The one-dimensional exponential model of H₄²⁺

Two electrons on a continuous line repel by w(r) = exp(−r/3), in atomic units. Fixed nuclei of charges 1, 1, 1 and 1 at x = −5, −2, 1 and 5 attract each with v(x) = −exp(−|x + 5|/3) − exp(−|x + 2|/3) − exp(−|x − 1|/3) − exp(−|x − 5|/3). E is the lowest singlet. Nuclear repulsion is not included.

Bounds, including those on v, orbital energies and Onsager's cost, are rounded outwards (lower ones down, upper ones up). Gaps come from the printed numbers.

Cutting the line at ±11 with Neumann conditions can only lower E, and v ≥ −0.209 outside. With one or two electrons out there, their repulsion dropped and the rest bounded as below, the energy is at least −1.589 − 0.209 = −1.798 or −2 × 0.209 = −0.418. So a lower bound for |x| < 11 holds on the whole line, up to −1.798.

At the nuclei, v(−5) = −1 − exp(−1) − exp(−2) − exp(−10/3) = −1.539, v(−2) = −exp(−1) − 1 − exp(−1) − exp(−7/3) = −1.833, v(1) = −exp(−2) − exp(−1) − 1 − exp(−4/3) = −1.767 and v(5) = −exp(−10/3) − exp(−7/3) − exp(−4/3) − 1 = −1.396. Inside the cuts, orbitals 1 to 4 have energies of at least −1.589, −1.394, −1.194, −1.067. Dropping w gives E ≥ −2 × 1.589 = −3.178.

Onsager: w is positive definite, so the two electrons with countercharges 0.3, 0.6, 0.6 and 0.2 at −5, −2, 1 and 5 have energy ≥ 0, self-terms included. In place of their repulsion, v becomes −0.7 exp(−|x + 5|/3) − 0.4 exp(−|x + 2|/3) − 0.4 exp(−|x − 1|/3) − 0.8 exp(−|x − 5|/3), at a cost of ½(2 + 0.3² + 0.6² + 0.6² + 0.2²)w(0) + 0.54w(3) + 0.12w(4) + 0.18w(6) + 0.12w(7) + 0.06w(10) ≤ 1.694. The new levels inside the cuts give E ≥ −2 × 0.786 − 1.694 = −3.266, worse than dropping w.

A preliminary trial state gives E ≤ −2.72. Bazley's inequality w ≥ P[P(w + c)⁻¹P]⁻¹P − c holds for any projection P and shift c > 0. If P keeps the orbital products with energy under the cutoff −2.72 + c, all others stay at or above −2.72, and a finite matrix gives the bound. For the orbitals (1,1) alone, ⟨w⟩ ≈ 0.600 would become 1/1.375 − 0.2 ≈ 0.527 at c = 0.2. The cutoff −2.52 keeps six singlets and gives −2.722. The best trial state's main configurations in the first eight orbitals have these uncertified weights.
orbitals | energy | in that matrix's lowest state | in the best trial state
(1,1) | −2 × 1.589 = −3.178 | 0.5922 | 0.5946
(1,3) | −1.589 − 1.194 = −2.783 | 0.2056 | 0.2035
(2,2) | −2 × 1.394 = −2.788 | 0.1929 | 0.1900
(1,2) | −1.589 − 1.394 = −2.983 | 0.0092 | 0.0092
(2,4) | −1.394 − 1.067 = −2.461 | left out | 0.0019
(3,3) | −2 × 1.194 = −2.388 | left out | 0.0005
all others | – | 0.0001 | 0.0003

Rayleigh–Ritz with walls at ±11 gives upper bounds, and gaps are relative to w's effect, 0.457.
c | cutoff | Neumann states | lower | upper | gap | time
0.2 | −2.52 | 6 | −2.7215 | −2.7196 | 0.42% | 40 ms
0.7 | −2.02 | 16 | −2.72105 | −2.72090 | 0.033% | 40 ms
1.5 | −1.22 | 40 | −2.720997 | −2.720927 | 0.015% | 40 ms
3 | 0.28 | 103 | −2.720974 | −2.720947 | 0.0059% | 60 ms
10 | 7.28 | 385 | −2.7209637 | −2.7209600 | 0.00081% | 0.21 s
So −2.7209637 ≤ E ≤ −2.7209600. The trial state has ⟨w⟩ ≈ 0.298 and largest natural occupations 1.5905, 0.3917, 0.0177, 0.0001, with 0.353, 0.731, 0.771 and 0.145 electrons nearest to x = −5, −2, 1 and 5.

Moving the four nuclei gives:
spacings | nuclear repulsion | that plus E
2, 2, 3 | 1.9442 | [−1.40831, −1.40830]
2.5, 2.5, 3.5 | 1.5636 | [−1.44147, −1.44146]
3, 3, 4 | 1.26733726 | [−1.4536265, −1.4536227]
3.5, 3.5, 4.5 | 1.0340 | [−1.45360, −1.45359]
4.5, 4.5, 5.5 | 0.6996 | [−1.43271, −1.43270]
So along this path the total has a local minimum between (2.5, 2.5, 3.5) and (3.5, 3.5, 4.5).